Envelope bounds from Coulomb and oscillator tangents

(a) A particle in two dimensions has H = −∇² + V with V = r/2 + ln(r + 4)/2 (ħ²/2m = 1). E(n, ℓ) is the level with n radial nodes and angular momentum ℓ. Enclose E(0, 1), E(0, 8) and E(1, 2).
(b) As in (a), with V = r/2 + ln(r + 4).
(c) As in (a), with V = r/2 + 4 ln(r + 4).

Bounds are rounded outwards (lower ones down, upper ones up). Percentage gaps come from the rounded numbers as printed.

(a) Here V′ = 1/2 + 1/(2(r + 4)), and
  (r²V′)′ = r + r(r + 8)/(2(r + 4)²) ≥ 0
  (V′/r)′ = −1/(2r²) − (r + 2)/(r²(r + 4)²) ≤ 0
So V is convex in −1/r and concave in r². It lies above each tangent A − Z/r, with levels A − Z²/(2n + 2ℓ + 1)², and below each tangent B + ω²r², with levels B + ω(4n + 2ℓ + 2).

E(0, 1). The best Coulomb contact solves r³V′ = 9/2, near r = 1.98. At r = 2, Z = r²V′ = 7/3 and A = V + rV′ = 13/6 + (1/2) ln 6, so E ≥ 13/6 + (1/2) ln 6 − (7/9)² > 2.45. For the oscillator r³V′ = 8 near 2.40. At r = 5/2, ω² = V′/(2r) = 3/26 and B = V − rV′/2 = 55/104 + ln(13/2)/2, so E ≤ 55/104 + ln(13/2)/2 + 4√(3/26) < 2.83.

E(0, 8). The best Coulomb contact solves r³V′ = 289/2, near r = 6.41. At r = 13/2, Z = r²V′ = 3887/168 and A = V + rV′ = 143/21 + ln(21/2)/2, so E ≥ 143/21 + ln(21/2)/2 − (3887/2856)² > 6.13. For the oscillator r³V′ = 162 near 6.67. At r = 7, ω² = V′/(2r) = 3/77 and B = V − rV′/2 = 35/22 + (1/2) ln 11, so E ≤ 35/22 + (1/2) ln 11 + 18√(3/77) < 6.35.

E(1, 2). The best Coulomb contact solves r³V′ = 49/2, near r = 3.51. At r = 7/2, Z = r²V′ = 833/120 and A = V + rV′ = 56/15 + ln(15/2)/2, so E ≥ 56/15 + ln(15/2)/2 − (119/120)² > 3.75. For the oscillator r³V′ = 50 near 4.47. At r = 9/2, ω² = V′/(2r) = 19/306 and B = V − rV′/2 = 135/136 + ln(17/2)/2, so E ≤ 135/136 + ln(17/2)/2 + 10√(19/306) < 4.56.

The bounds, and their gap as a share of the state's kinetic energy, are
level | lower | upper | numerical (uncertified) | kinetic energy (uncertified) | gap
E(0, 1) | 2.45 | 2.83 | 2.729 | 0.663 | 57%
E(0, 8) | 6.13 | 6.35 | 6.282 | 1.80 | 12%
E(1, 2) | 3.75 | 4.56 | 4.364 | 1.19 | 68%

(b) Here V′ = 1/2 + 1/(r + 4), and
  (r²V′)′ = r + r(r + 8)/(r + 4)² ≥ 0
  (V′/r)′ = −1/(2r²) − 2(r + 2)/(r²(r + 4)²) ≤ 0
So V is convex in −1/r and concave in r².

E(0, 1). The best Coulomb contact solves r³V′ = 9/2, near r = 1.89. At r = 2, Z = r²V′ = 8/3 and A = V + rV′ = 7/3 + ln 6, so E ≥ 7/3 + ln 6 − (8/9)² = 125/81 + ln 6 > 3.33. For the oscillator r³V′ = 8 near 2.30. At r = 5/2, ω² = V′/(2r) = 17/130 and B = V − rV′/2 = 45/104 + ln(13/2), so E ≤ 45/104 + ln(13/2) + 4√(17/130) < 3.76.

E(0, 8). The best Coulomb contact solves r³V′ = 289/2, near r = 6.23. At r = 19/3, Z = r²V′ = 13357/558 and A = V + rV′ = 646/93 + ln(31/3), so E ≥ 646/93 + ln(31/3) − (13357/9486)² > 7.29. For the oscillator r³V′ = 162 near 6.48. At r = 13/2, ω² = V′/(2r) = 25/546 and B = V − rV′/2 = 221/168 + ln(21/2), so E ≤ 221/168 + ln(21/2) + 18√(25/546) < 7.52.

E(1, 2). The best Coulomb contact solves r³V′ = 49/2, near r = 3.38. At r = 7/2, Z = r²V′ = 931/120 and A = V + rV′ = 119/30 + ln(15/2), so E ≥ 119/30 + ln(15/2) − (133/120)² > 4.75. For the oscillator r³V′ = 50 near 4.32. At r = 4, ω² = V′/(2r) = 5/64 and B = V − rV′/2 = 3/4 + ln 8, so E ≤ 3/4 + ln 8 + 10√(5/64) < 5.63.

The bounds, and their gap as a share of the state's kinetic energy, are
level | lower | upper | numerical (uncertified) | kinetic energy (uncertified) | gap
E(0, 1) | 3.33 | 3.76 | 3.641 | 0.723 | 59%
E(0, 8) | 7.29 | 7.52 | 7.455 | 1.91 | 12%
E(1, 2) | 4.75 | 5.63 | 5.405 | 1.27 | 69%

(c) Here V′ = 1/2 + 4/(r + 4), and
  (r²V′)′ = r + 4r(r + 8)/(r + 4)² ≥ 0
  (V′/r)′ = −1/(2r²) − 8(r + 2)/(r²(r + 4)²) ≤ 0
So V is convex in −1/r and concave in r².

E(0, 1). The best Coulomb contact solves r³V′ = 9/2, near r = 1.54. At r = 3/2, Z = r²V′ = 243/88 and A = V + rV′ = 57/22 + 4 ln(11/2), so E ≥ 57/22 + 4 ln(11/2) − (81/88)² > 8.56. For the oscillator r³V′ = 8 near 1.89. At r = 2, ω² = V′/(2r) = 7/24 and B = V − rV′/2 = 4 ln 6 − 1/6, so E ≤ 4 ln 6 − 1/6 + 4√(7/24) < 9.17.

E(0, 8). The best Coulomb contact solves r³V′ = 289/2, near r = 5.38. At r = 11/2, Z = r²V′ = 4235/152 and A = V + rV′ = 297/38 + 4 ln(19/2), so E ≥ 297/38 + 4 ln(19/2) − (4235/2584)² > 14.13. For the oscillator r³V′ = 162 near 5.61. At r = 11/2, ω² = V′/(2r) = 35/418 and B = V − rV′/2 = 33/152 + 4 ln(19/2), so E ≤ 33/152 + 4 ln(19/2) + 18√(35/418) < 14.44.

E(1, 2). The best Coulomb contact solves r³V′ = 49/2, near r = 2.83. At r = 3, Z = r²V′ = 135/14 and A = V + rV′ = 33/7 + 4 ln 7, so E ≥ 33/7 + 4 ln 7 − (135/98)² > 10.60. For the oscillator r³V′ = 50 near 3.66. At r = 4, ω² = V′/(2r) = 1/8 and B = V − rV′/2 = 4 ln 8, so E ≤ 4 ln 8 + 10√(1/8) = 4 ln 8 + 5√2/2 < 11.86.

The bounds, and their gap as a share of the state's kinetic energy, are
level | lower | upper | numerical (uncertified) | kinetic energy (uncertified) | gap
E(0, 1) | 8.56 | 9.17 | 8.986 | 1.06 | 58%
E(0, 8) | 14.13 | 14.44 | 14.332 | 2.54 | 12%
E(1, 2) | 10.60 | 11.86 | 11.500 | 1.77 | 71%